Stacking of close-packed layers, with J₁, J₂, J₄, K and L

An infinite stack of close-packed layers has each layer in position A, B or C, unlike the one below. Let σᵢ = +1 if the step to layer i is A→B, B→C or C→A, and −1 otherwise. The energy is the sum over i of w = −J₁σᵢ₋₁σᵢ − J₂σᵢ₋₂σᵢ − J₄σᵢ₋₄σᵢ − Kσᵢ₋₅σᵢ₋₃σᵢ₋₂σᵢ − Lσᵢ₋₅σᵢ₋₄σᵢ₋₁σᵢ. Bound the least energy per layer, E₀, over all sequences, for (J₁, J₂, J₄, K, L) = (−1, −2, −1, −1, −2), (−1, −4, 3, −1, −2) and (3, −2, −1, −1, −1).

Call a layer h if its two neighbours have the same position, and c otherwise. Then σ changes sign exactly at the h layers, so the letters fix every term. A sequence is a walk v → v′ on 16 states, the last four symbols, and w(x) is the cost of appending x. For any function u, u(v′) − u(v) telescopes, so E₀ ≥ min [w + u(v′) − u(v)] over all steps. Any cycle's mean cost is an upper bound, and the best u reaches the minimum mean cycle.

For (−1, −2, −1, −1, −2), no step is cheaper than appending h to cccc, so E₀ ≥ −1 − 2 − 1 − 1 − 2 = −7. Let fₖ(v) = min [w + fₖ₋₁(v′)], with f₀ = 0, be the least cost of k steps from v.

v | w(c) | w(h) | f₁ | f₂ | f₃ | f₄
cccc | 7 | −7 | −7 | −8 | −13 | −16
ccch | −1 | 1 | −1 | −6 | −9 | −10
cchc | 5 | −5 | −5 | −8 | −9 | −14
cchh | 1 | −1 | −1 | −4 | −7 | −10
chcc | 3 | −3 | −3 | −6 | −11 | −14
chch | 3 | −3 | −3 | −4 | −9 | −12
chhc | 5 | −5 | −5 | −8 | −9 | −12
chhh | 1 | −1 | −1 | −6 | −9 | −12
hccc | 1 | −1 | −1 | −6 | −7 | −12
hcch | −3 | 3 | −3 | −8 | −11 | −12
hchc | −1 | 1 | −1 | −4 | −7 | −12
hchh | −1 | 1 | −1 | −6 | −9 | −10
hhcc | 1 | −1 | −1 | −4 | −9 | −12
hhch | −3 | 3 | −3 | −4 | −7 | −10
hhhc | 3 | −3 | −3 | −6 | −7 | −10
hhhh | −5 | 5 | −5 | −8 | −11 | −12

Cutting the walk into free pieces of k steps gives E₀ ≥ min fₖ/k = −7, −4, −13/3, −4. Karp's algorithm finds the cycle (cchchhch) = 8H, which gives E₀ ≤ −3, leaving gaps of 40%, 10%, 13%, 10%. Gaps are relative to the full range of the energy per layer, from the minimum to the maximum mean cycle, 10. Take u = min [fₖ + 3k] over k = 0 to 4. Then no excess Δ = w + u(v′) − u(v) + 3 is negative:

v | u | Δ(c) | Δ(h)
cccc | −4 | 10 | 0
ccch | 0 | 0 | 4
cchc | −2 | 8 | 0
cchh | 0 | 2 | 2
chcc | −2 | 8 | 0
chch | 0 | 6 | 0
chhc | −2 | 10 | 0
chhh | 0 | 4 | 0
hccc | 0 | 0 | 2
hcch | −2 | 0 | 8
hchc | 0 | 0 | 4
hchh | 0 | 0 | 4
hhcc | 0 | 4 | 0
hhch | 0 | 0 | 6
hhhc | 0 | 6 | 0
hhhh | −2 | 0 | 8

Δ vanishes along hhch → hchc → chcc → hcch → cchc → chch → hchh → chhc → hhch, which repeats (cchchhch), the polytype 8H with layers ABCACBCB, so E₀ = (J₂ + 2L)/2 = −3. No other cycle ties. A cheapest fault, …(cchchhch) chhch (cchchhch)…, pays 4 on hchc → chch. Now vary L alone. As E₀ is concave, certificates at the crossings and limits (not shown) prove the whole table.

a ground state | E₀ | range
(cchchhch) = 8H | L − 1 | L ≤ −1
(cchchhhhch) = 10H | (3L − 7)/5 | −1 ≤ L ≤ −3/8
(chchhhh) = 14H | (L − 11)/7 | −3/8 ≤ L ≤ −1/5
(chchhh) = 6H | (−5 − L)/3 | −1/5 ≤ L ≤ 1/4
(chhh) = 8H | (−3 − 2L)/2 | L ≥ 1/4

For (−1, −4, 3, −1, −2), no step is cheaper than appending h to cchc, so E₀ ≥ −1 − 4 − 3 − 1 − 2 = −11.

v | w(c) | w(h) | f₁ | f₂ | f₃ | f₄ | f₅ | f₆
cccc | 5 | −5 | −5 | −6 | −15 | −18 | −23 | −28
ccch | 1 | −1 | −1 | −10 | −13 | −18 | −23 | −26
cchc | 11 | −11 | −11 | −14 | −19 | −22 | −27 | −32
cchh | −5 | 5 | −5 | −8 | −17 | −22 | −25 | −30
chcc | 9 | −9 | −9 | −10 | −21 | −24 | −29 | −32
chch | −3 | 3 | −3 | −8 | −11 | −16 | −21 | −24
chhc | 3 | −3 | −3 | −12 | −17 | −20 | −25 | −28
chhh | 3 | −3 | −3 | −6 | −7 | −16 | −21 | −24
hccc | −1 | 1 | −1 | −6 | −9 | −16 | −19 | −24
hcch | −1 | 1 | −1 | −12 | −15 | −20 | −23 | −28
hchc | 5 | −5 | −5 | −8 | −13 | −16 | −21 | −26
hchh | −7 | 7 | −7 | −10 | −19 | −24 | −27 | −32
hhcc | 7 | −7 | −7 | −8 | −19 | −22 | −27 | −30
hhch | −9 | 9 | −9 | −14 | −17 | −22 | −25 | −30
hhhc | 1 | −1 | −1 | −10 | −15 | −18 | −23 | −26
hhhh | −3 | 3 | −3 | −4 | −13 | −18 | −21 | −26

So E₀ ≥ min fₖ/k = −11, −7, −7, −6, −29/5, −16/3. Karp's algorithm finds the cycle (chchh) = 10H, which gives E₀ ≤ −21/5, leaving gaps of 70%, 29%, 29%, 19%, 16%, 12%. Gaps are relative to the full range, 97/10. Take u = min [fₖ + (21/5)k] over k = 0 to 6. Then no excess Δ = w + u(v′) − u(v) + 21/5 is negative:

v | u | Δ(c) | Δ(h)
cccc | −14/5 | 46/5 | 0
ccch | −2 | 2/5 | 0
cchc | −34/5 | 68/5 | 0
cchh | −26/5 | 0 | 72/5
chcc | −42/5 | 108/5 | 0
chch | 0 | 2/5 | 0
chhc | −22/5 | 26/5 | 0
chhh | 0 | 24/5 | 0
hccc | 0 | 2/5 | 16/5
hcch | −18/5 | 0 | 18/5
hchc | −4/5 | 8/5 | 0
hchh | −36/5 | 0 | 92/5
hhcc | −32/5 | 88/5 | 0
hhch | −28/5 | 0 | 58/5
hhhc | −12/5 | 6/5 | 0
hhhh | −6/5 | 0 | 36/5

Δ vanishes along hchh → chhc → hhch → hchc → chch → hchh, which repeats (chchh), the polytype 10H with layers ABCBABACAB, so E₀ = (J₁ + 3J₂ − J₄ − K + 3L)/5 = −21/5. No other cycle ties. A cheapest fault, …(chchh) chchchh (chchh)…, pays 2/5 on chch → hchc. Now vary J₂ alone.

a ground state | E₀ | range
(ch) = 4H | J₂ | J₂ ≤ −9/2
(chchh) = 10H | (3J₂ − 9)/5 | −9/2 ≤ J₂ ≤ −2
(cchchhch) = 8H | (J₂ − 4)/2 | −2 ≤ J₂ ≤ −2/5
(cchhhh) = 18R | (−7 − J₂)/3 | −2/5 ≤ J₂ ≤ 2
(h) = 2H | −1 − J₂ | J₂ ≥ 2

For (3, −2, −1, −1, −1), no step is cheaper than appending c to hhhh, so E₀ ≥ −3 − 2 − 1 − 1 − 1 = −8.

v | w(c) | w(h) | f₁ | f₂ | f₃ | f₄ | f₅ | f₆ | f₇ | f₈
cccc | 2 | −2 | −2 | −8 | −8 | −10 | −14 | −16 | −20 | −20
ccch | −6 | 6 | −6 | −6 | −8 | −12 | −14 | −18 | −18 | −24
cchc | 0 | 0 | 0 | −2 | −6 | −8 | −12 | −12 | −18 | −18
cchh | −4 | 4 | −4 | −4 | −10 | −14 | −16 | −18 | −20 | −26
chcc | −2 | 2 | −2 | −4 | −6 | −12 | −12 | −14 | −18 | −20
chch | −2 | 2 | −2 | −6 | −8 | −10 | −12 | −18 | −18 | −20
chhc | 0 | 0 | 0 | −6 | −10 | −12 | −14 | −16 | −22 | −22
chhh | −4 | 4 | −4 | −4 | −10 | −14 | −16 | −18 | −20 | −26
hccc | −2 | 2 | −2 | −4 | −10 | −10 | −12 | −16 | −18 | −22
hcch | −6 | 6 | −6 | −6 | −8 | −12 | −14 | −18 | −18 | −24
hchc | −4 | 4 | −4 | −6 | −8 | −10 | −16 | −16 | −18 | −22
hchh | −4 | 4 | −4 | −4 | −10 | −14 | −16 | −18 | −20 | −26
hhcc | −2 | 2 | −2 | −4 | −6 | −12 | −12 | −14 | −18 | −20
hhch | −6 | 6 | −6 | −10 | −12 | −14 | −16 | −22 | −22 | −24
hhhc | 0 | 0 | 0 | −6 | −10 | −12 | −14 | −16 | −22 | −22
hhhh | −8 | 8 | −8 | −8 | −14 | −18 | −20 | −22 | −24 | −30

So E₀ ≥ min fₖ/k = −8, −5, −14/3, −9/2, −4, −11/3, −24/7, −15/4. Karp's algorithm finds the cycle (cccchch) = 7H, which gives E₀ ≤ −18/7, leaving gaps of 51%, 23%, 20%, 18%, 14%, 10%, 8.1%, 11%. Gaps are relative to the full range, 74/7. Take u = min [fₖ + (18/7)k] over k = 0 to 8. Then no excess Δ = w + u(v′) − u(v) + 18/7 is negative:

v | u | Δ(c) | Δ(h)
cccc | −20/7 | 32/7 | 0
ccch | −24/7 | 0 | 46/7
cchc | 0 | 6/7 | 0
cchh | −38/7 | 0 | 46/7
chcc | −12/7 | 0 | 20/7
chch | −18/7 | 0 | 12/7
chhc | −4 | 34/7 | 0
chhh | −38/7 | 0 | 18/7
hccc | −16/7 | 0 | 24/7
hcch | −24/7 | 0 | 46/7
hchc | −22/7 | 0 | 50/7
hchh | −38/7 | 0 | 46/7
hhcc | −12/7 | 0 | 20/7
hhch | −46/7 | 0 | 68/7
hhhc | −4 | 34/7 | 0
hhhh | −66/7 | 0 | 74/7

Δ vanishes along chch → hchc → chcc → hccc → cccc → ccch → cchc → chch, which repeats (cccchch), the polytype 7H with layers ABCABCB, so E₀ = (J₂ + J₄ + 5K + L − 3J₁)/7 = −18/7. No other cycle ties. A cheapest fault, …(cccchch) cccchcccchch (cccchch)…, pays 6/7 on cchc → chcc. Now vary J₂ alone.

a ground state | E₀ | range
(ch) = 4H | 3 + J₂ | J₂ ≤ −19/2
(cchch) = 15R | (3J₂ − 4)/5 | −19/2 ≤ J₂ ≤ −13/4
(cccchch) = 7H | (J₂ − 16)/7 | −13/4 ≤ J₂ ≤ −3/2
(cccch) = 10H | (−14 − J₂)/5 | −3/2 ≤ J₂ ≤ 7/2
(c) = 3C | −J₂ | J₂ ≥ 7/2